Casimir inequalities for the spin-(1, 5/2) Heisenberg two-leg ladder

Each cell n ∈ ℤ has spins aₙ and bₙ of lengths 1 and 5/2 (ħ = 1), and

H = Σₙ [aₙ·aₙ₊₁ + bₙ·bₙ₊₁ + 2 aₙ·bₙ].

Bound the ground-state energy per cell, e, in exact rationals by adding angular momenta.

Bounds and percentage ranges are rounded outwards (lower ends down, upper ends up), but a fraction's decimal after ≈ is rounded to the nearest. The gap and percentages come from the printed bounds.

Averaged over n, let x = ⟨aₙ·aₙ₊₁⟩, y = ⟨bₙ·bₙ₊₁⟩ and z = ⟨aₙ·bₙ⟩, so that e = x + y + 2z. A block here is two groups of spins, with one coupling inside each and one between them. The pairs in a group of total length A add up to [A(A + 1) − Σs(s + 1)]/2, and groups of lengths A ≥ B have a scalar product in [−B(A + 1), AB]. A block's lowest level is a linear inequality on the means, and a linear program combines these.

Single bonds give x ≥ −2, y ≥ −35/4 and z ≥ −7/2, so e ≥ −2 − 35/4 − 7 = −71/4 = −17.75.

Blocks of three spins:
- a₁·(b₁ + a₂) ≥ −1×(7/2 + 1), so x + z ≥ −9/2 (the last optimum had −11/2).
- b₂·(b₁ + b₃) ≥ −5/2×(5 + 1), so y ≥ −15/2 (was −35/4).
Then e = (x + z) + y + z ≥ −9/2 − 15/2 − 7/2 = −31/2 = −15.5. An optimal point is x = −1, y = −15/2, z = −7/2.

Blocks of four spins:
- b₂·(b₁ + a₂ + b₃) ≥ −5/2×(6 + 1), so 2y + z ≥ −35/2 (was −37/2).
Then e = (x + z) + (1/2)(2y + z) + (1/2)z ≥ −9/2 − 35/4 − 7/4 = −15. An optimal point is x = −1, y = −7, z = −7/2. Such blocks of five or six gain nothing in x, y and z alone.

All two-group blocks of up to six among seven consecutive spins (ordered a₁, b₁, a₂, …), with 10 unknowns, stay at −15.

From above, take products of blocks in which two groups at full length are coupled to their least total spin. The projection theorem gives the moments, and a bond between blocks has their product. Periods of 1, 2, 3 and 4 cells were searched.
- Single spins, repeated every two cells: point a₁, b₂ up and b₁, a₂ down. Then x = −1, y = −25/4 and z = −5/2, so e ≤ −49/4 = −12.25.
- Pairs: nothing lower was found.
- Up to five spins, repeated every four cells: couple a₁ + b₂ + a₃ (spin 9/2) with a₂ to total spin 7/2, pointing up, so that, for example, ⟨a₂·b₂⟩ = −55/18, ⟨a₁·a₂⟩ = −11/9, ⟨bᶻ₂⟩ = 385/162, ⟨aᶻ₁⟩ = 77/81 and ⟨aᶻ₂⟩ = −7/9; couple b₃ + a₄ + b₅ (spin 6) with b₄ to total spin 7/2, pointing down, so that, for example, ⟨a₄·b₄⟩ = −35/12, ⟨b₃·b₄⟩ = −175/24, ⟨aᶻ₄⟩ = −49/54, ⟨bᶻ₃⟩ = −245/108 and ⟨bᶻ₄⟩ = 35/18. Then x = (−2×11/9 − 2×3773/4374)/4 = −9119/8748, y = (−2×94325/17496 − 2×175/24)/4 = −55475/8748 and z = (−2×18865/8748 − 55/18 − 35/12)/4 = −89975/34992, so e ≤ −219163/17496 ≈ −12.5265.

Numerically, locally translation-invariant density matrices on 6 spins certify e ≥ −14.477 (2 s for the best cluster tried), and a matrix-product state of bond dimension 32 certifies e ≤ −14.101 (2 s). The gap between the rational bounds −15 and −219163/17496 is 2.47, about 18% of |e| ≈ 14.101. By the numerical bounds, the rational lower bound's own error is 21 to 37% of that gap.

The matrix-product state has x = −1.019, y = −6.707 and z = −3.188 (uncertified). Its excess over −15, which includes its own error, is the sum of each inequality's slack times its multiplier:

inequality | slack | multiplier | product
x + z ≥ −9/2 | 0.293 | 1 | 0.293
2y + z ≥ −35/2 | 0.898 | 1/2 | 0.449
z ≥ −7/2 | 0.312 | 1/2 | 0.156

These products, from the rounded means, add up to 0.898.

With coupling J on the z bonds, e = x + y + Jz. Other blocks then matter too:
- a₂·(a₁ + a₃) ≥ −1×(2 + 1), so x ≥ −3/2.
- a₂·(a₁ + b₂ + a₃) ≥ −1×(9/2 + 1), so 2x + z ≥ −11/2.

J | optimal x, y, z | e ≥
0 to 1 | −3/2, −15/2, −5/2 | −9 − (5/2)J
1 to 4 | −1, −7, −7/2 | −8 − (7/2)J